A particle in an undecomino

· · · A · ·
B C D E F G
H · I J K ·

A to K are unit squares. Bound the lowest eigenvalue λ of the continuum −∇² in the lettered region, with ψ = 0 on its walls. How is the kinetic energy shared between the directions?

Bounds, including the ranges in percent, are rounded outwards (lower ones down, upper ones up). Gaps and those ranges come from the printed bounds.

Enlarging the region lowers λ, so the enclosing 6×3 box gives λ ≥ π²(1/36 + 1/9) ≥ 1.370. Rounding it into a disc of the same area 11 also lowers it (Faber–Krahn), so λ ≥ 2.4048²π/11 ≥ 1.651. Along a wall-to-wall chord of length ℓ, the kinetic energy is at least π²/ℓ² per unit probability. Summed over the axis-parallel chords through a point, 1/ℓ² is 1/36 + 1/9 = 5/36 in E; 1/9 + 1/9 = 2/9 in J; 1/36 + 1/4 = 5/18 in B, D and F; 1/9 + 1/4 = 13/36 in I and K; 1/36 + 1 = 37/36 in C and G; 1/9 + 1 = 10/9 in A; and no less in H. So λ ≥ 5π²/36 ≥ 1.370.

The inscribed 3×2 rectangle DEFIJK gives λ ≤ 13π²/36 ≤ 3.565. A better trial state mixes the normalized ground states of three rectangles, each extended by zero: u₁ on DEFIJK (3×2, level 3.565), u₂ on BCDEFG (6×1, level 10.15) and u₃ on AEJ (1×3, level 10.97). Where they overlap, (∫uᵢuⱼ, ∫∇uᵢ·∇uⱼ) is (0.492, 1.35) for u₁u₂; (0.580, 1.28) for u₁u₃; (0.357, 0.490) for u₂u₃. These are rounded to the safe side, and ψ = 20u₁ + u₂ + 2u₃ has ∫ψ² ≥ 472.508 and ∫|∇ψ|² ≤ 1638.39, so λ ≤ 3.468.

Hersch's method gives each shared edge its own number p, and adds p∫ψ² over that edge to the energy on one side and −p∫ψ² on the other, which changes nothing in total. Each square then separates into intervals with these Robin coefficients at their ends (∞ at walls), and λ is at least the lowest square's level. The table gives each interval's two coefficients and its ground state, with rounded constants and coordinates measured within the square, and adds up the exact levels, each rounded down.

square | x ends: ground state | y ends: ground state | level ≥
A | (∞, ∞): sin(πx) | (−2.6, ∞): sinh(2.57(1−y)) | 9.86 − 6.61 = 3.25
B | (∞, −1.7): sinh(1.55x) | (2.6, ∞): sin(2.40(1−y)) | −2.42 + 5.74 = 3.32
C | (1.7, −2.6): cosh(2.61x + 0.78) | (∞, ∞): sin(πy) | −6.80 + 9.86 = 3.06
D | (2.6, −0.8): sinh(0.419x + 0.16) | (0.4, ∞): sin(1.79(1−y)) | −0.18 + 3.20 = 3.02
E | (0.8, 0.9): cos(1.22x − 0.58) | (0.1, 2.6): sin(1.22(1−y) + 0.44) | 1.48 + 1.47 = 2.95
F | (−0.9, 2.6): sinh(0.642(1−x) + 0.25) | (0.5, ∞): sin(1.84(1−y)) | −0.42 + 3.37 = 2.95
G | (−2.6, ∞): sinh(2.57(1−x)) | (∞, ∞): sin(πy) | −6.61 + 9.86 = 3.25
H | (∞, ∞): sin(πx) | (∞, −2.6): sinh(2.57y) | 9.86 − 6.61 = 3.25
I | (∞, −0.4): sin(1.26x) | (∞, −0.4): sin(1.26y) | 1.59 + 1.59 = 3.18
J | (0.4, 0.4): cos(0.866x − 0.43) | (∞, −0.1): sin(1.50y) | 0.74 + 2.26 = 3.00
K | (−0.4, ∞): sin(1.26(1−x)) | (∞, −0.5): sin(1.17y) | 1.59 + 1.35 = 2.94

Hence λ ≥ 2.94, set by K. Subdividing tightens this. Each row below uses the optimal p on its grid for the lower bound, and Rayleigh–Ritz with piecewise biquadratic functions for the upper one. Graded parts grow as 1:3:5:… from both ends.

parts per side | numbers p | functions | lower | upper | gap/upper | time
1 | 12 | 25 | 3.00 | 3.23 | 7.1% | 8 ms
2 equal | 68 | 137 | 3.05 | 3.19 | 4.4% | 20 ms
4 equal | 312 | 625 | 3.105 | 3.173 | 2.1% | 40 ms
8 equal | 1328 | 2657 | 3.137 | 3.168 | 0.98% | 0.1 s
8 graded | 1328 | 2657 | 3.151 | 3.165 | 0.44% | 0.1 s
16 graded | 5472 | 10945 | 3.1604 | 3.1645 | 0.13% | 0.7 s

The certificate's 2.94 closes 85% of the gap between Faber–Krahn's 1.651 and the upper bound 3.1645.

Let T be the ground state's kinetic energy along the x axis. Multiplying that term by t is the same as dividing lengths along the axis by √t, and the new level is at most 3.1645 + (t − 1)T.

t | lower | upper | hence
0.25 | 2.1269 | 2.1329 | T ≤ 1.39
0.64 | 2.7478 | 2.7542 | T ≤ 1.16
0.81 | 2.9503 | 2.9569 | T ≤ 1.13
1.21 | 3.3720 | 3.3792 | T ≥ 0.988
1.44 | 3.5941 | 3.6019 | T ≥ 0.976
4 | 5.649 | 5.666 | T ≥ 0.828

With 3.1604 ≤ λ ≤ 3.1645, T is 31% to 36% of λ along x (the best trial state has 33.3%).